Bounds on the magnetization curve of the spin-1 Heisenberg antiferromagnet on the star lattice with the short diagonals of its dodecagons, J = (1, 1, 1)

Spins 1 sit on the infinite star lattice with the short diagonals of its dodecagons. Its 2D cell has six sites (A1 to A6), and A6(0,−1) is A6 shifted by (0,−1) cells. Each cell's 21 bonds form three symmetry classes:
class 1, J₁ = 1: A1–A2, A1–A4, A2–A4, A3–A5, A3–A6, A5–A6 (making triangles)
class 2, J₂ = 1: A1–A6(0,−1), A2–A5(−1,0), A3–A4 (making dimers)
class 3, J₃ = 1: A1–A3, A1–A3(0,−1), A1–A5(−1,0), A1–A5(0,−1), A2–A3, A2–A3(−1,0), A2–A6(−1,0), A2–A6(0,−1), A4–A5, A4–A5(−1,0), A4–A6, A4–A6(0,−1) (short diagonals, making a connected net)
H = Σ J Sᵢ·Sⱼ − h Σ Sᶻᵢ counts each bond once, with ħ = 1. Bound the ground-state energy per site e at every h ≥ 0, and the field h* at which all spins become polarized.

Decimal bounds and ranges are rounded outwards (lower ends down, upper ends up), the cone's coefficient of sin²θ up and its highest h down. Gaps and the trial energy's size come from the rounded bounds.

Let c₁, c₂, c₃ be the mean of ⟨S·S⟩ over each class, and m that of ⟨Sᶻ⟩. Then e = c₁ + (1/2)c₂ + 2c₃ − hm. A piece with total spin T has Tᶻ ≤ T, so any rising line under its levels, plotted against T, is an operator inequality in Tᶻ. Averaged over the piece's symmetry copies, it holds for these means in any state. S₁, S₂, … are a piece's spins as listed, and a sum of spins shares its letter with its quantum number.

The bond A1–A2 has levels −2, −1, 1 at T = 0, 1, 2, so c₁ ≥ max[−2, 2m − 2, 4m − 3].
The bond A1–A6(0,−1) likewise gives c₂ ≥ max[−2, 2m − 2, 4m − 3].
The bond A1–A3 likewise gives c₃ ≥ max[−2, 2m − 2, 4m − 3].
(a) On the triangle {A1, A2, A3}, T = S₁+S₂+S₃ gives S₁·S₂ + S₁·S₃ + S₂·S₃ = (1/2)T(T+1) − 3. Its lowest level for each T is −3, −2, 0, 3 at T = 0, 1, 2, 3, and Tᶻ averages to 3m. So
  c₁ + 2c₃ ≥ max[−3, 3m − 3, 6m − 4, 9m − 6].
(b) On the triangular bipyramid {A1, A2, A4, A5(−1,0), A6(0,−1)}, K = S₁+S₂, L = S₄+S₅, M = S₃+L and T = K+M give 2K·M + 3S₃·L + S₁·S₂ = T(T+1) + (1/2)M(M+1) − (3/2)L(L+1) − (1/2)K(K+1) − 5. Its lowest level for each T is −14, −14, −10, −4, 6, 19 at T = 0, 1, 2, 3, 4, 5, and Tᶻ averages to 5m. So
  5c₁ + 4c₂ + 10c₃ ≥ max[−14, 20m − 18, 30m − 22, 50m − 34, 65m − 46].

Minimizing e under these, with c₁ ≤ 1, c₂ ≤ 1, c₃ ≤ 1 and |m| ≤ 1, gives a broken line:
h | optimal c₁, c₂, c₃ | optimal m | e ≥
0 to 9/8 | 1, 1/4, −2 | 0 | −23/8
9/8 to 29/8 | 4/5, −1/2, −8/5 | 1/5 | −53/20 − (1/5)h
29/8 to 19/4 | 2/3, −1/3, −4/3 | 1/3 | −13/6 − (1/3)h
19/4 to 6 | 4/5, −1/2, −6/5 | 2/5 | −37/20 − (2/5)h
6 to 17/2 | 4/5, −1/2, −3/5 | 3/5 | −13/20 − (3/5)h
17/2 to 77/8 | 2/3, −1/6, −1/3 | 2/3 | −1/12 − (2/3)h
77/8 to 11 | 8/11, −1/11, −1/11 | 8/11 | 1/2 − (8/11)h
above 11 | 1, 1, 1 | 1 | 7/2 − h
As e is concave in h, and its slope is at least −1, only the corners need proof, each by a positive combination of the inequalities. For example:
  h = 0: e = (3/8)(c₁ + 2c₃) + (1/8)(5c₁ + 4c₂ + 10c₃) ≥ −9/8 − 7/4 = −23/8
  h = 6: e = (3/8)(c₁ + 2c₃ − 6m) + (1/8)(5c₁ + 4c₂ + 10c₃ − 30m) ≥ −3/2 − 11/4 = −17/4
  h = 11: e = (1/2)(c₂ − 4m) + (c₁ + 2c₃ − 9m) ≥ −3/2 − 6 = −15/2

Trial states give upper bounds. In the cone state the spins have azimuth 0° at A1, 75° at A2, 225° at A3, 75° at A4, 225° at A5, 300° at A6, advancing by 0° and 60° per cell along the axes, and one polar angle θ. So e ≤ −1.5588 sin²θ + (7/2) cos²θ − h cos θ, which is least at cos θ ≈ 0.09884 h, up to 1.
State 1 has all spins up: c₁ = 1, c₂ = 1, c₃ = 1 and m = 1, so e ≤ 7/2 − h.

The pieces are added one at a time below. Gaps are relative to 1.558, the size of the trial energy at h = 0. The last column is what the inequalities allow once e is at most the trial energy, before that is rounded.
h | e ≥ from bonds | with (a) | with (b) | e ≤ | gap | m over its saturated value
0 | −7.000 | −4.000 | −2.875 | −1.558 (cone) | 85% | ≤ 0.45
2 | −7.000 | −4.000 | −3.050 | −1.756 (cone) | 83% | ≤ 0.62
4 | −7.000 | −4.000 | −3.500 | −2.349 (cone) | 74% | ≤ 0.74
6 | −7.000 | −4.667 | −4.250 | −3.337 (cone) | 59% | 0.09 to 0.84
8 | −7.500 | −5.500 | −5.450 | −4.721 (cone) | 47% | 0.30 to 0.93
10 | −8.500 | −6.834 | −6.773 | −6.500 (cone) | 18% | 0.56 to 1.00

Above h = 11 the lower bound equals the polarized state's energy, so h* ≤ 11. The cone is lower than that state up to h = 10.117. So 10.117 ≤ h* ≤ 11.000.